Testing ten moments of two boson modes

The a are boson annihilation operators. Does any state have these means?
  (a) ⟨a₁a₂⟩ = 0.12, ⟨a₁a₂²⟩ = 0, ⟨a₁†a₁⟩ = 0.72, ⟨a₂†a₂⟩ = 0.56, ⟨a₁²a₂²⟩ = 0.3, ⟨a₂†a₂²⟩ = 0.04, ⟨a₂†a₁a₂⟩ = 0.08, ⟨a₂†²a₂²⟩ = 0.26, ⟨a₂†a₁a₂²⟩ = 0.1, ⟨a₁†a₂†a₁a₂⟩ = 0.04
  (b) ⟨a₁a₂⟩ = −0.3, ⟨a₁a₂²⟩ = −0.8, ⟨a₁†a₁⟩ = 1.1, ⟨a₂†a₂⟩ = 0.7, ⟨a₁²a₂²⟩ = 0.5, ⟨a₂†a₂²⟩ = 0.7, ⟨a₂†a₁a₂⟩ = 0.2, ⟨a₂†²a₂²⟩ = 0.4, ⟨a₂†a₁a₂²⟩ = 0.6, ⟨a₁†a₂†a₁a₂⟩ = 0.5
  (c) ⟨a₁a₂⟩ = −0.12, ⟨a₁a₂²⟩ = 0, ⟨a₁†a₁⟩ = 0.72, ⟨a₂†a₂⟩ = 0.36, ⟨a₁²a₂²⟩ = 0, ⟨a₂†a₂²⟩ = −0.16, ⟨a₂†a₁a₂⟩ = 0.08, ⟨a₂†²a₂²⟩ = 0.16, ⟨a₂†a₁a₂²⟩ = 0, ⟨a₁†a₂†a₁a₂⟩ = 0.04
  (d) ⟨a₁a₂⟩ = 0, ⟨a₁a₂²⟩ = −0.1, ⟨a₁†a₁⟩ = 1.48, ⟨a₂†a₂⟩ = 0.32, ⟨a₁²a₂²⟩ = −0.1, ⟨a₂†a₂²⟩ = 0.36, ⟨a₂†a₁a₂⟩ = 0.1, ⟨a₂†²a₂²⟩ = 0.16, ⟨a₂†a₁a₂²⟩ = 0, ⟨a₁†a₂†a₁a₂⟩ = 0.1

(a) For A = x₁·a₂ + x₂·a₁†a₂† + x₃·a₁a₂ + x₄·a₂†a₂ with real x, every state has ⟨A†A⟩ = xᵀMx ≥ 0. Here Mᵢⱼ is the real part of ⟨Oᵢ†Oⱼ⟩, for the operators O in A. The given means are real, so the adjoint of each operator has the same mean:
  M₁₁ = ⟨a₂†a₂⟩; M₁₂ = ⟨a₁a₂²⟩; M₁₃ = ⟨a₂†a₁a₂⟩; M₁₄ = ⟨a₂†a₂²⟩
  M₂₂ = 1 + ⟨a₁†a₁⟩ + ⟨a₂†a₂⟩ + ⟨a₁†a₂†a₁a₂⟩; M₂₃ = ⟨a₁²a₂²⟩; M₂₄ = ⟨a₁a₂⟩ + ⟨a₂†a₁a₂²⟩
  M₃₃ = ⟨a₁†a₂†a₁a₂⟩; M₃₄ = ⟨a₂†a₁a₂²⟩
  M₄₄ = ⟨a₂†a₂⟩ + ⟨a₂†²a₂²⟩
With the given numbers, M = [[0.56, 0, 0.08, 0.04], [0, 2.32, 0.3, 0.22], [0.08, 0.3, 0.04, 0.1], [0.04, 0.22, 0.1, 0.82]]. No principal 2 × 2 minor is negative. Completing squares,
  50xᵀMx = (1/7)(14x₁ + 2x₃ + x₄)² + (1/70)(105x₂ + 10x₃ + 33x₄)² + (11/230)(−35x₂ + 23x₄)² − (2302/23)x₂².

The squared forms are independent, so a negative coefficient makes xᵀMx negative for some x, and no state has these means. For example, A = a₂ − 6a₁a₂ + a₁†a₂† demands 1 + ⟨a₁†a₁⟩ + 2⟨a₂†a₂⟩ + 2⟨a₁a₂²⟩ − 12⟨a₂†a₁a₂⟩ − 12⟨a₁²a₂²⟩ + 37⟨a₁†a₂†a₁a₂⟩ ≥ 0, but 1 + 0.72 + 2·0.56 − 12·0.08 − 12·0.3 + 37·0.04 = −0.24.

(b) With the given numbers, M = [[0.7, −0.8, 0.2, 0.7], [−0.8, 3.3, 0.5, 0.3], [0.2, 0.5, 0.5, 0.6], [0.7, 0.3, 0.6, 1.1]]. Completing squares,
  10xᵀMx = (1/5)(2x₁ + 5x₂ + 5x₃ + 6x₄)² + (1/95)(23x₁ − 15x₂ + 19x₄)² + (1/228)(12x₁ − 121x₂)² − (463/12)x₂².

No state has these means: A = 3a₂ + a₁a₂ + a₁†a₂† − 3a₂†a₂ demands 1 − 6⟨a₁a₂⟩ + ⟨a₁†a₁⟩ + 19⟨a₂†a₂⟩ + 6⟨a₁a₂²⟩ + 6⟨a₂†a₁a₂⟩ − 18⟨a₂†a₂²⟩ − 12⟨a₂†a₁a₂²⟩ + 2⟨a₁²a₂²⟩ + 2⟨a₁†a₂†a₁a₂⟩ + 9⟨a₂†²a₂²⟩ ≥ 0, but 1 − 6·(−0.3) + 1.1 + 19·0.7 + 6·(−0.8) + 6·0.2 − 18·0.7 − 12·0.6 + 2·0.5 + 2·0.5 + 9·0.4 = −0.6.

(c) With the given numbers, M = [[0.36, 0, 0.08, −0.16], [0, 2.12, 0, −0.12], [0.08, 0, 0.04, 0], [−0.16, −0.12, 0, 0.52]]. Completing squares,
  25xᵀMx = (2x₁ + x₃)² + (1/5)(5x₁ − 4x₄)² + (1/245)(−15x₂ + 49x₄)² + (2552/49)x₂².

No square has a negative coefficient, which proves nothing by itself. But the means are those of (3 + a₁† − 2a₂† − a₁†a₂† + 2a₁†² + a₂†²)|0⟩, of squared norm 25.

(d) With the given numbers, M = [[0.32, −0.1, 0.1, 0.36], [−0.1, 2.9, −0.1, 0], [0.1, −0.1, 0.1, 0], [0.36, 0, 0, 0.48]]. Completing squares,
  50xᵀMx = (3/2)(3x₁ + 4x₄)² + (5/2)(x₁ − 2x₂ + 2x₃)² + (5/27)(27x₂ + x₃)² − (140/27)x₃².

No state has these means: A = a₂ − a₁a₂ − a₂†a₂ demands 2⟨a₂†a₂⟩ − 2⟨a₂†a₁a₂⟩ − 2⟨a₂†a₂²⟩ + 2⟨a₂†a₁a₂²⟩ + ⟨a₁†a₂†a₁a₂⟩ + ⟨a₂†²a₂²⟩ ≥ 0, but 2·0.32 − 2·0.1 − 2·0.36 + 0.1 + 0.16 = −0.02.